Moment bounds for a ligand-bridged pair of ions of spin 1/2 and 3/2, with a hole

The cluster has five orbitals and five electrons, with model parameters in eV:
- ion A: orbital d₁ at ε = −3; U = 8
- ligand L: orbital p at ε = 0; no interaction
- ion B: orbitals d₁, d₂ and d₃ at ε = −15; U = 8, J = 1
Each atom has Σ εᵢnᵢ + U Σ nᵢ↑nᵢ↓, plus Kanamori's (U − 5J/2)nᵢnⱼ − 2J Sᵢ·Sⱼ + J(c†ᵢ↑c†ᵢ↓cⱼ↓cⱼ↑ + h.c.) for each pair of its orbitals. The hopping −t Σσ (c†ᵢσ cⱼσ + h.c.) has t = 0.6 for A(d₁)–L(p) and B(d₁)–L(p).

E(S) is this finite model's lowest energy with total spin S, measured from −33 eV, the rounded minimum without hopping. Do high-degree operators on single atoms or bilinears between atoms give the better lower bound?

Bounds are rounded outwards (lower ones down, upper ones up, after a tiny safety margin that can shift even round values). Gaps and percentages come from the printed numbers, and those marked ≤ are rounded up.

Writing n(s) for n electrons with spin s, the interacting atoms have these lowest energies at and near their fillings:
- A: 0(0) at 0; 1(1/2) at −3; 2(0) at 2
- B: 2(0) at −23; 2(1) at −25; 3(1/2) at −27; 3(3/2) at −30; 4(0) at −23; 4(1) at −25

Without hopping, a lowest state has 1(1/2) on A, 1(1/2) on L and 3(3/2) on B, at −3 − 30. With it, numerical eigenvectors give E(1/2) ≤ −0.19232, E(3/2) ≤ −0.44085 and E(5/2) ≤ 0.0001. For certified lower bounds we minimize ⟨H⟩ over symmetric moments that make ⟨X†Y⟩ positive semidefinite for X and Y in one list for the whole cluster, in a state annihilated by Σnᵢ − 5, by the total Sᶻ − S and S⁺, and by operators that lead to an impossible sector. The list always has 1, c, c† and the bilinears within each atom.

One route adds the bilinears between atoms, which gives the D, Q and G conditions. The other makes each interacting atom's density matrix positive, and adds the spin-½ parts of its cubic operators c†cc and quintic ones c†c†ccc, with adjoints, in which just one orbital, a hopping one, appears an odd number of times. For example, with B's orbitals numbered in order, the commutator of c₁↑ with that atom's energy is −15c₁↑ + 8n₁↓c₁↑ + 5n₂↑c₁↑ + 6n₂↓c₁↑ − S⁻₂c₁↓ + c†₁↓c₂↓c₂↑ + 5n₃↑c₁↑ + 6n₃↓c₁↑ − S⁻₃c₁↓ + c†₁↓c₃↓c₃↑. Spin dressing adds Sᶻc↑ + S⁻c↓, with an ion's spin and another atom's hopping electron.

constraints | moments for each S | seconds | E(1/2) ≥ | E(3/2) ≥ | gap/|E(3/2)|
atomic density matrices | 97, 97 | 0.2 | −1.679 | −1.497 | 240%
those + cubic | 125, 125 | 0.5 | −0.527 | −0.5183 | 18%
those + cubic + quintic | 185, 185 | 1.1 | −0.527 | −0.5113 | 16%
DQG | 119, 119 | 0.3 | −0.2509 | −0.44086 | ≤0.01%
DQG + atomic density matrices | 157, 157 | 0.4 | −0.2509 | −0.44086 | ≤0.01%
both routes | 225, 225 | 1.2 | −0.2427 | −0.44086 | ≤0.01%
both + spin dressing | 348, 348 | 2.2 | −0.1983 | −0.44086 | ≤0.01%

For the quartet, which hopping takes down to −0.441 eV, DQG ends within 0.01 meV, while the atomic route leaves 70.45 meV. The trial states put the doublet 248.53 meV above the quartet, and the table proves at least 242.55 meV. These are some uncertified optimal moments for S = 3/2, each rounded on its own, where a hop is Σσ (c†c + h.c.).

mean of | first row | with cubic | DQG | last row | trial state, symmetrized
electrons in A(d₁) | 1.000 | 0.969 | 0.968 | 0.968 | 0.968
electrons in L(p) | 1.000 | 1.031 | 1.032 | 1.032 | 1.032
electrons in B(d₁) | 1.000 | 1.000 | 1.001 | 1.001 | 1.001
electrons in B(d₂) | 1.000 | 1.000 | 1.000 | 1.000 | 1.000
spin squared on A | 0.750 | 0.696 | 0.694 | 0.694 | 0.694
spin squared on B | 3.675 | 3.683 | 3.710 | 3.710 | 3.710
hop A(d₁)–L(p) | 1.684 | 0.991 | 0.979 | 0.979 | 0.979
hop L(p)–B(d₁) | 0.935 | 0.567 | 0.381 | 0.381 | 0.381
spin product of A and B | 0.100 | 0.209 | 0.427 | 0.427 | 0.427

Scaling every hopping changes the comparison as follows.

S | factor | E(S) ≤ | with cubic | gap | DQG | gap
1/2 | 0.25 | −0.0120 | −0.0365 | 204% | −0.0167 | 39%
1/2 | 0.5 | −0.0480 | −0.1425 | 197% | −0.0656 | 37%
1/2 | 2 | −0.7720 | −1.709 | 121% | −0.912 | 18%
1/2 | 4 | −2.9796 | −4.699 | 58% | −3.085 | 3.5%
3/2 | 0.25 | −0.029817 | −0.0361 | 21% | −0.029819 | ≤0.01%
3/2 | 0.5 | −0.11719 | −0.1408 | 20% | −0.11720 | ≤0.01%
3/2 | 2 | −1.48869 | −1.668 | 12% | −1.48870 | ≤0.01%
3/2 | 4 | −4.28287 | −4.517 | 5.5% | −4.28288 | ≤0.01%